H in a trap and in an electric field of 3: a lower bound from the local energy, built term by term

An electron moves at distance r from a nucleus of charge 1 fixed at the origin. A harmonic trap of frequency 1 is centred on the origin. An electric field of 3 is parallel to z. E is the ground-state energy. In atomic units
  H = −∇²/2 + V, with V = −1/r + 3z + r²/2.
A large variational calculation gives E ≈ −3.340949 (computed). The task is to prove a lower bound without a basis set.

The configurations are |z| ≤ r. The lowest state is unique and has no nodes, so it is a function of r and z. With Δ = ∇²,
  |∇r|² = 1, |∇z|² = 1, ∇r·∇z = z/r, Δr = 2/r, Δz = 0.

The local energy of φ = exp(−S) is
  W = Hφ/φ = V + ΔS/2 − |∇S|²/2.
For any state ψ of this form, integration by parts gives ⟨ψ|H − W|ψ⟩ = ∫|∇ψ − ψ∇φ/φ|²/2 ≥ 0, so E ≥ inf W (Barta's inequality). Here S must be finite inside the region. It may have cusps, but no kink across a surface, which would add a delta function to W. W is concave in the coefficients of S, so optimizing them is a convex problem with one constraint for each configuration, and only a few constraints are active. Adding a multiple of f to S changes W at the rate Δf/2 − ∇S·∇f. It can raise the best bound by at most its coefficient times the sum of these rates, weighted by the active constraints' Lagrange multipliers. Limits are for ε → 0⁺. Where W diverges, the constraint is that its leading coefficient is not negative, and the rates are those of that coefficient. The rates use the printed coefficients. Multipliers and optimized values are only computed. The multipliers add up to 1, apart from those where W diverges, and negligible ones are left out. “Proved” means that W ≥ the bound, with its denominators cleared, was verified rigorously for all configurations by Bernstein subdivision. Proved bounds are rounded down, and the gaps and their percentages come from the bounds and E as printed.

Start with S = αr + βz, for which
  W = (α − 1)/r − α²/2 − β²/2 − αβz/r + 3z + r²/2.
With β = 1.9 and α = 2, E ≥ −4.18 is proved, which leaves a gap of 0.84 to the computed E.
At the optimum, the active constraints are:
  (1) r = 3.1, z = −3.1 (along −z): W = −α²/2 + αβ − β²/2 + 10α/31 − 29869/6200, multiplier 0.95
  (2) r = 0.56, z = 0.56 (along +z): W = −α²/2 − αβ − β²/2 + 25α/14 + 447/8750, multiplier 0.05
Constraint (1) lies on r = ℓ, z = −ℓ for some ℓ, where
  W = (α − 1)/ℓ − (α − β)²/2 − 3ℓ + ℓ²/2.

Each new term comes from a scan of simple ones, with constants sized from the variational wave function. Every candidate in turn is added, with all the coefficients roughly optimized, and one is picked by how much of the gap it closes, with a penalty for a long Δf. The other candidates shown are sampled afterwards, favouring those that gain, but leaving out any that beat it or nearly tie. Pairs of the candidates shown are tried too, though some may be skipped. A pair is kept only if it looks clearly better than those tried that include the term picked and have no tiny coefficient. The search also tries dropping a term that it added earlier, or changing any constant in it. These tries are reported only when they are adopted.

Round 1. About 40 candidates are tried for a term γf, including these:
  f = z²/(10 + r²), Δf = 2/(10 + r²) − 14z²/(10 + r²)² + 8r²z²/(10 + r²)³.
  f = z², Δf = 2.
  f = z³/r², Δf = 6z/r² − 10z³/r⁴.
  f = z²/(30 + r²), Δf = 2/(30 + r²) − 14z²/(30 + r²)² + 8r²z²/(30 + r²)³.
  f = z³/r, Δf = 6z/r − 6z³/r³.
  f = z³/(1 + r)³, Δf = 6z/(1 + r)³ − 24z³/(r(1 + r)⁴) + 12z³/(1 + r)⁵.
  f = ln(20 + r − z), Δf = 40/(r(20 + r − z)²).
The rates are left out, because not all their weighted sums are reliable.
With all the coefficients optimized again:
  f | best γ | bound
  z²/(10 + r²) | −14 | −3.61
  z² | −0.23 | −4.06
  z³/r² | 0.30 | −4.07
  z²/(30 + r²) | −8.0 | −3.85
  z³/r | 0.16 | −4.02
  z³/(1 + r)³ | 4.4 | −3.82
  ln(20 + r − z) | −46 | −4.11
Keep z²/(10 + r²), so that S = αr + βz + γz²/(10 + r²).
With γ = −14, β = −1.5 and α = 1.1, E ≥ −3.62 is proved, which leaves a gap of 0.28.
At the optimum, the active constraints are:
  (1) r = 2.92, z = −2.7 (at 158° to +z): multiplier 0.991
  (2) r = 0.13, z = −0.13 (along −z): multiplier 0.009

Round 2. About 40 candidates are tried for a term δf, including these:
  f = rz, Δf = 4z/r.
  f = z³/(3 + r)³, Δf = 6z/(3 + r)³ − 24z³/(r(3 + r)⁴) + 12z³/(3 + r)⁵.
  f = 1/(0.5 + r + z), Δf = −2/(r(0.5 + r + z)²) + 4/(0.5 + r + z)³ + 4z/(r(0.5 + r + z)³).
  f = z³/r.
  f = z³/r².
  f = z³/(1 + r)², Δf = 6z/(1 + r)² − 16z³/(r(1 + r)³) + 6z³/(1 + r)⁴.
  f = z².
The rates are left out, because not all their weighted sums are reliable.
With all the coefficients optimized again:
  f | best δ | bound
  rz | −0.28 | −3.475
  z³/(3 + r)³ | −13 | −3.506
  1/(0.5 + r + z) | 0.12 | −3.581
  z³/r | −0.090 | −3.519
  z³/r² | −0.67 | −3.540
  z³/(1 + r)² | −0.98 | −3.503
  z² | 0.15 | −3.512
Keep rz, so that S = αr + βz + γz²/(10 + r²) + δrz.
With δ = −0.3, γ = −6, β = 1.8 and α = 1.13, E ≥ −3.479 is proved, which leaves a gap of 0.14.
At the optimum, the active constraints are:
  (1) r = 2.45, z = −2.17 (at 152° to +z): multiplier 0.6
  (2) r = 3.84, z = −3.84 (along −z): multiplier 0.4

Round 3. About 30 candidates are tried for a term ηf, including these:
  f = z²/(1 + r)², Δf = 2/(1 + r)² − 12z²/(r(1 + r)³) + 6z²/(1 + r)⁴.
  f = z³/(1 + r)³.
  f = z/(1 + r), Δf = 2z/(1 + r)³ − 4z/(r(1 + r)²).
  f = z/(10 + r²), Δf = 8r²z/(10 + r²)³ − 10z/(10 + r²)².
  f = z/(3 + r²), Δf = 8r²z/(3 + r²)³ − 10z/(3 + r²)².
One more from the sample is left out, because its weighted sum of rates is unreliable.
With all the coefficients optimized again:
  f | rates at (1), (2) | weighted sum | best η | bound
  z²/(1 + r)² | 0.12, −0.14 | 0.016 | 3.0 | −3.455
  z³/(1 + r)³ | −0.136, 0.164 | −0.016 | −3.6 | −3.431
  z/(1 + r) | −0.077, 0.089 | −0.011 | −5.6 | −3.434
  z/(10 + r²) | −0.0075, 0.0096 | −0.00066 | −6.3 | −3.473
  z/(3 + r²) | 0.000082, −0.012 | −0.0048 | −7.8 | −3.435
Keep z³/(1 + r)³, so that S = αr + βz + γz²/(10 + r²) + δrz + ηz³/(1 + r)³.
With η = −3.6, δ = −0.26, γ = −10, β = 1.96 and α = 1.81, E ≥ −3.434 is proved, which leaves a gap of 0.093.
At the optimum, the active constraints are:
  (1) r = 2.57, z = −2.19 (at 148° to +z): multiplier 0.45
  (2) r = 3.9, z = −3.9 (along −z): multiplier 0.37
  (3) r = 2.2, z = −2.2 (along −z): multiplier 0.18

Round 4. About 25 candidates are tried for a term ζf, including these:
  f = r², Δf = 6.
  f = 1/(0.2 + r + z), Δf = −2/(r(0.2 + r + z)²) + 4/(0.2 + r + z)³ + 4z/(r(0.2 + r + z)³).
  f = z³/(10 + r)², Δf = 6z/(10 + r)² − 16z³/(r(10 + r)³) + 6z³/(10 + r)⁴.
  f = z³/(10 + r)³, Δf = 6z/(10 + r)³ − 24z³/(r(10 + r)⁴) + 12z³/(10 + r)⁵.
Two more from the sample are left out, because their weighted sums of rates are unreliable.
With all the coefficients optimized again:
  f | rates at (1), (2), (3) | weighted sum | best ζ | bound
  r² | 2.0, −4.3, 5.2 | 0.25 | 0.23 | −3.392
  1/(0.2 + r + z) | 2.7, −6.4, −11 | −3.1 | −0.0066 | −3.419
  z³/(10 + r)² | −0.083, 0.16, −0.068 | 0.0096 | 3.6 | −3.401
  z³/(10 + r)³ | −0.00612, 0.0113, −0.00456 | 0.00061 | 50 | −3.407
Keep r², so that S = αr + βz + γz²/(10 + r²) + δrz + ηz³/(1 + r)³ + ζr².
With ζ = 0.23, η = −2.5, δ = −0.09, γ = −7.4, β = 1.89 and α = 1.082, E ≥ −3.394 is proved, which leaves a gap of 0.053.

In all, S = 1.082r + 1.89z − 7.4z²/(10 + r²) − 0.09rz − 2.5z³/(1 + r)³ + 0.23r²
gives E ≥ −3.394. The gap is 6.3% of the first one. Optimized, all the terms give −3.392, and leaving out one that was added earlier would give:
  without z²/(10 + r²): −3.61
  without rz: −3.410
  without z³/(1 + r)³: −3.449